H₄³⁺ as a T: a lower bound from the local energy, built term by term

An electron moves around these fixed nuclei, with positions (x, y, z) in bohr:
  1: charge 1 at (−0.25, 0, 0)
  2: charge 1 at (0.75, 0, 0)
  3: charge 1 at (−0.25, 1, 0)
  4: charge 1 at (−0.25, −1, 0)
E is the ground-state energy. In atomic units, without the constant repulsion between the nuclei, H = −∇²/2 + V, where V is the sum over the nuclei of −(charge)/(distance from the nucleus). Write Δ for ∇².
A variational calculation with many Gaussians gives E ≈ −3.2095 (computed). The task is to prove a lower bound without a basis set.

Terms that are alike share a coefficient, and are written as sums:
  Σ is over all the nuclei
  Σ_A is over nucleus 1
  Σ_B is over nucleus 2
  Σ_C is over nuclei 3 and 4
  Σ_K is over the pair (1, 2), 1.0 apart
  Σ_L is over the pairs (1, 3) and (1, 4), 1.0 apart
  Σ_M is over the pairs (2, 3) and (2, 4), 1.4 apart
Inside a sum, a is the electron's distance from the first nucleus and b from the second. So |∇a| = 1 and Δa = 2/a, and c = ∇a·∇b is the cosine of the angle between the directions to the two nuclei. Also r² = x² + y² + z².

The local energy of φ = exp(−S) is
  W = Hφ/φ = V + ΔS/2 − |∇S|²/2.
For any state ψ, integration by parts gives ⟨ψ|H − W|ψ⟩ = ∫|∇ψ − ψ∇φ/φ|²/2 ≥ 0, so E ≥ inf W (Barta's inequality). Here S must be finite inside the region. It may have cusps, but no kink across a surface, which would add a delta function to W. W is concave in the coefficients of S, so optimizing them is a convex problem with one constraint for each configuration, and only a few constraints are active. Adding a multiple of f to S changes W at the rate Δf/2 − ∇S·∇f. It can raise the best bound by at most its coefficient times the sum of these rates, weighted by the active constraints' Lagrange multipliers. Limits are for ε → 0⁺. Where W diverges, the constraint is that its leading coefficient is not negative, and the rates are those of that coefficient. The rates use the printed coefficients. Multipliers and optimized values are only computed. The multipliers add up to 1, apart from those where W diverges, and negligible ones are left out. “Proved” means that W ≥ the bound was verified for all configurations by interval arithmetic on boxes, with 1/r as a coordinate far away, and with each pole bounded through its coefficient. Proved bounds are rounded down, and the gaps and their percentages come from the bounds and E as printed.

Start with S = α Σ_A(a) + β Σ_B(a) + γ Σ_C(a), a product of orbitals on all the nuclei. W's poles at the nuclei must not be negative, so α ≥ 1, β ≥ 1 and γ ≥ 1. But far away all the ∇a are parallel, so |∇S|² tends to at least 16, and the best bound is only −8. S needs each cusp only near its own nucleus.

Each new term comes from a scan of simple ones, with additive constants sized from the variational calculation. Every candidate in turn is added, with all the coefficients roughly optimized, and one is picked by how close its bound comes to the computed E, with a penalty for a long formula. The other candidates shown are sampled afterwards, favouring those that gain, but leaving out any that beat it or nearly tie. Pairs of the candidates shown are tried too, though some may be skipped. A pair is kept only if it looks clearly better than those tried that include the term picked and have no tiny coefficient. The search also tries dropping a term that it added earlier, or changing any additive constant in it. These tries are reported only when they are adopted.

Round 1. About 230 candidates are tried for a term δf, including these:
  f = ln(0.5 Σ_A(exp(−1.2a)) + Σ_B(exp(−1.2a)) + Σ_C(exp(−1.2a))).
  f = z²/(0.2 + r²)², Δf = 2/(0.2 + r²)² − 28z²/(0.2 + r²)³ + 24r²z²/(0.2 + r²)⁴.
  f = ln(2 Σ_A(exp(−1.2a)) + Σ_B(exp(−1.2a)) + Σ_C(exp(−1.2a))).
  f = 1/Σ(1/(2 + a)), for which, with m for the sum, ∇m = Σ((−1/(2 + a)²)∇a), Δm = Σ(2/(2 + a)³ − 2/(a(2 + a)²)) and Δf = 2|∇m|²/m³ − Δm/m².
  f = z²/(0.5 + r²)², Δf = 2/(0.5 + r²)² − 28z²/(0.5 + r²)³ + 24r²z²/(0.5 + r²)⁴.
  f = x²y²/(0.2 + r²)², Δf = 2x²/(0.2 + r²)² + 2y²/(0.2 + r²)² − 44x²y²/(0.2 + r²)³ + 24r²x²y²/(0.2 + r²)⁴.
With all the coefficients optimized again:
  f | best δ | bound
  ln(0.5 Σ_A(exp(−1.2a)) + Σ_B(exp(−1.2a)) + Σ_C(exp(−1.2a))) | −1.2 | −3.40
  z²/(0.2 + r²)² | no gain (meaning under about 1% of what is left to gain)
  ln(2 Σ_A(exp(−1.2a)) + Σ_B(exp(−1.2a)) + Σ_C(exp(−1.2a))) | −1.3 | −3.29
  1/Σ(1/(2 + a)) | 10 | −3.39
  z²/(0.5 + r²)² | no gain
  x²y²/(0.2 + r²)² | no gain
Keep ln(2 Σ_A(exp(−1.2a)) + Σ_B(exp(−1.2a)) + Σ_C(exp(−1.2a))), so that S = α Σ_A(a) + β Σ_B(a) + γ Σ_C(a) + δ ln(2 Σ_A(exp(−1.2a)) + Σ_B(exp(−1.2a)) + Σ_C(exp(−1.2a))).
With δ = −1.32, γ = 0.2, β = 0.237 and α = −0.03, E ≥ −3.296 is proved, which leaves a gap of 0.087 to the computed E.
At the optimum, the active constraints are:
  (1) (0.5, 0, 0.5), 0.56 from nucleus 2: multiplier 0.51
  (2) (−0.7, 0, 0), 0.45 from nucleus 1: multiplier 0.36
  (3) (−0.53, 1.15, 0), 0.32 from nucleus 3: multiplier 0.09
  (4) (1.03, 0, 0), 0.28 from nucleus 2: multiplier 0.04

Round 2. About 180 candidates are tried for a term ηf, including these:
  f = Σ_A(√(2 + a²)), Δf = Σ_A(3/√(2 + a²) − a²/((2 + a²)√(2 + a²))).
  f = x²/(0.5 + r²), Δf = 2/(0.5 + r²) − 14x²/(0.5 + r²)² + 8r²x²/(0.5 + r²)³.
  f = Σ_M(ln(a + b)), Δf = Σ_M(2/(a(a + b)) + 2/(b(a + b)) − 2(1 + c)/(a + b)²).
  f = Σ_K(ln(2 + (a − b)²)), Δf = Σ_K(4(a − b)/(a(2 + (a − b)²)) − 4(a − b)/(b(2 + (a − b)²)) + 4(1 − c)/(2 + (a − b)²) + 8(a − b)²(c − 1)/(2 + (a − b)²)²).
  f = ln(Σ(1/(2 + a))), for which, with m for the sum, ∇m = Σ((−1/(2 + a)²)∇a), Δm = Σ(2/(2 + a)³ − 2/(a(2 + a)²)) and Δf = Δm/m − |∇m|²/m².
With all the coefficients optimized again:
  f | rates at (1), (2), (3), (4) | weighted sum | best η | bound
  Σ_A(√(2 + a²)) | 0.12, 0.47, −0.45, −0.70 | 0.16 | 0.35 | −3.255
  x²/(0.5 + r²) | −0.41, −2.7, −0.13, −2.1 | −1.3 | −0.0067 | −3.288
  Σ_M(ln(a + b)) | 0.23, −1.0, −1.3, −0.42 | −0.38 | −0.061 | −3.276
  Σ_K(ln(2 + (a − b)²)) | 0.39, −1.0, −0.11, −1.9 | −0.25 | −0.0084 | −3.292
  ln(Σ(1/(2 + a))) | 0.017, 0.050, 0.094, 0.050 | 0.037 | 0.99 | −3.260
Keep Σ_A(√(2 + a²)), so that S = α Σ_A(a) + β Σ_B(a) + γ Σ_C(a) + δ ln(2 Σ_A(exp(−1.2a)) + Σ_B(exp(−1.2a)) + Σ_C(exp(−1.2a))) + η Σ_A(√(2 + a²)).
With η = 0.34, δ = −1.44, γ = 0.12, β = 0.204 and α = −0.186, E ≥ −3.257 is proved, which leaves a gap of 0.048.

Round 3. About 170 candidates are tried for a term ζf, including these:
  f = Σ_L(a/(a + b)), Δf = Σ_L(2/(a(a + b)) − 2(2 + c)/(a + b)² − 2a/(b(a + b)²) + 4a(1 + c)/(a + b)³).
  f = Σ_M(ab/(2 + a + b)), Δf = Σ_M(2a/(b(2 + a + b)) + 2b/(a(2 + a + b)) + 2c/(2 + a + b) − 2a(2 + c)/(2 + a + b)² − 2b(2 + c)/(2 + a + b)² + 4ab(1 + c)/(2 + a + b)³).
  f = Σ_B(a²/(1 + a)), Δf = Σ_B(6/(1 + a) − 6a/(1 + a)² + 2a²/(1 + a)³).
  f = Σ_B(1/(0.2 + a²)), Δf = Σ_B(8a²/(0.2 + a²)³ − 6/(0.2 + a²)²).
With all the coefficients optimized again:
  f | best ζ | bound
  Σ_L(a/(a + b)) | no gain
  Σ_M(ab/(2 + a + b)) | 0.058 | −3.254
  Σ_B(a²/(1 + a)) | 0.075 | −3.247
  Σ_B(1/(0.2 + a²)) | 0.0049 | −3.245
Keep Σ_B(1/(0.2 + a²)), so that S = α Σ_A(a) + β Σ_B(a) + γ Σ_C(a) + δ ln(2 Σ_A(exp(−1.2a)) + Σ_B(exp(−1.2a)) + Σ_C(exp(−1.2a))) + η Σ_A(√(2 + a²)) + ζ Σ_B(1/(0.2 + a²)).
With ζ = 0.005, η = 0.36, δ = −1.47, γ = 0.119, β = 0.203 and α = −0.213, E ≥ −3.246 is proved, which leaves a gap of 0.037.
At the optimum, the active constraints are:
  (1) (0.59, 0, 0.77), 0.79 from nucleus 2: multiplier 0.317
  (2) (−0.6, 1.3, 0), 0.46 from nucleus 3: multiplier 0.28
  (3) (−0.3, 0.4, 0), 0.40 from nucleus 1: multiplier 0.22
  (4) (0.32, 0, 0.1), 0.44 from nucleus 2: multiplier 0.18
  (5) (−0.32, 0, 0), 0.070 from nucleus 1: multiplier 0.003

Round 4. About 170 candidates are tried for a term κf, including these:
  f = (x³ − 3xy²)/(2 + r²)², Δf = −36x³/(2 + r²)³ + 108xy²/(2 + r²)³ + 24r²x³/(2 + r²)⁴ − 72r²xy²/(2 + r²)⁴.
  f = Σ_K(ln(0.5 + ab)), Δf = Σ_K(2a/(b(0.5 + ab)) + 2b/(a(0.5 + ab)) + 2c/(0.5 + ab) − a²/(0.5 + ab)² − b²/(0.5 + ab)² − 2abc/(0.5 + ab)²).
  f = Σ_M((a − b)³), Δf = Σ_M(−6a²/b + 30a + 6b²/a − 30b − 12ac + 12bc).
  f = ln(Σ_A(exp(−2a)) + 2 Σ_B(exp(−2a)) + Σ_C(exp(−2a))).
With all the coefficients optimized again:
  f | rates at (1), (2), (3), (4), (5) | weighted sum | best κ | bound
  (x³ − 3xy²)/(2 + r²)² | −0.15, −0.79, −0.29, −0.087, 0.15 | −0.35 | −0.034 | −3.236
  Σ_K(ln(0.5 + ab)) | −0.91, −1.7, 1.4, 1.5, 24 | −0.11 | −0.0086 | −3.244
  Σ_M((a − b)³) | −3.9, −11, 1.1, −6.5, 0.72 | −5.2 | −0.00083 | −3.241
  ln(Σ_A(exp(−2a)) + 2 Σ_B(exp(−2a)) + Σ_C(exp(−2a))) | 1.2, 0.61, −1.2, −2.2, −16 | −0.16 | −0.023 | −3.242
Keep (x³ − 3xy²)/(2 + r²)², so that S = α Σ_A(a) + β Σ_B(a) + γ Σ_C(a) + δ ln(2 Σ_A(exp(−1.2a)) + Σ_B(exp(−1.2a)) + Σ_C(exp(−1.2a))) + η Σ_A(√(2 + a²)) + ζ Σ_B(1/(0.2 + a²)) + κ(x³ − 3xy²)/(2 + r²)².
With κ = −0.03, ζ = 0.005, η = 0.36, δ = −1.446, γ = 0.117, β = 0.2076 and α = −0.193, E ≥ −3.238 is proved, which leaves a gap of 0.029.

So far, S = −0.193 Σ_A(a) + 0.2076 Σ_B(a) + 0.117 Σ_C(a) − 1.446 ln(2 Σ_A(exp(−1.2a)) + Σ_B(exp(−1.2a)) + Σ_C(exp(−1.2a))) + 0.36 Σ_A(√(2 + a²)) + 0.005 Σ_B(1/(0.2 + a²)) − 0.03(x³ − 3xy²)/(2 + r²)²
gives E ≥ −3.238. The gap is 0.89% of the binding energy, −E.

The search went further. Those steps are left out, as each gained little or was not proved, but they did lead to a better bound. The best one proved is E ≥ −3.232, which leaves a gap of 0.023, and comes from
  S = −0.184 Σ_A(a) + 0.2232 Σ_B(a) + 0.138 Σ_C(a) − 1.433 ln(2 Σ_A(exp(−1.2a)) + Σ_B(exp(−1.2a)) + Σ_C(exp(−1.2a))) + 0.31 Σ_A(√(2 + a²)) + 0.004 Σ_B(1/(0.2 + a²)) − 0.034(x³ − 3xy²)/(2 + r²)² + 0.008 Σ_M(1/(0.5 + ab)) + 0.002 Σ_K((a − b)³).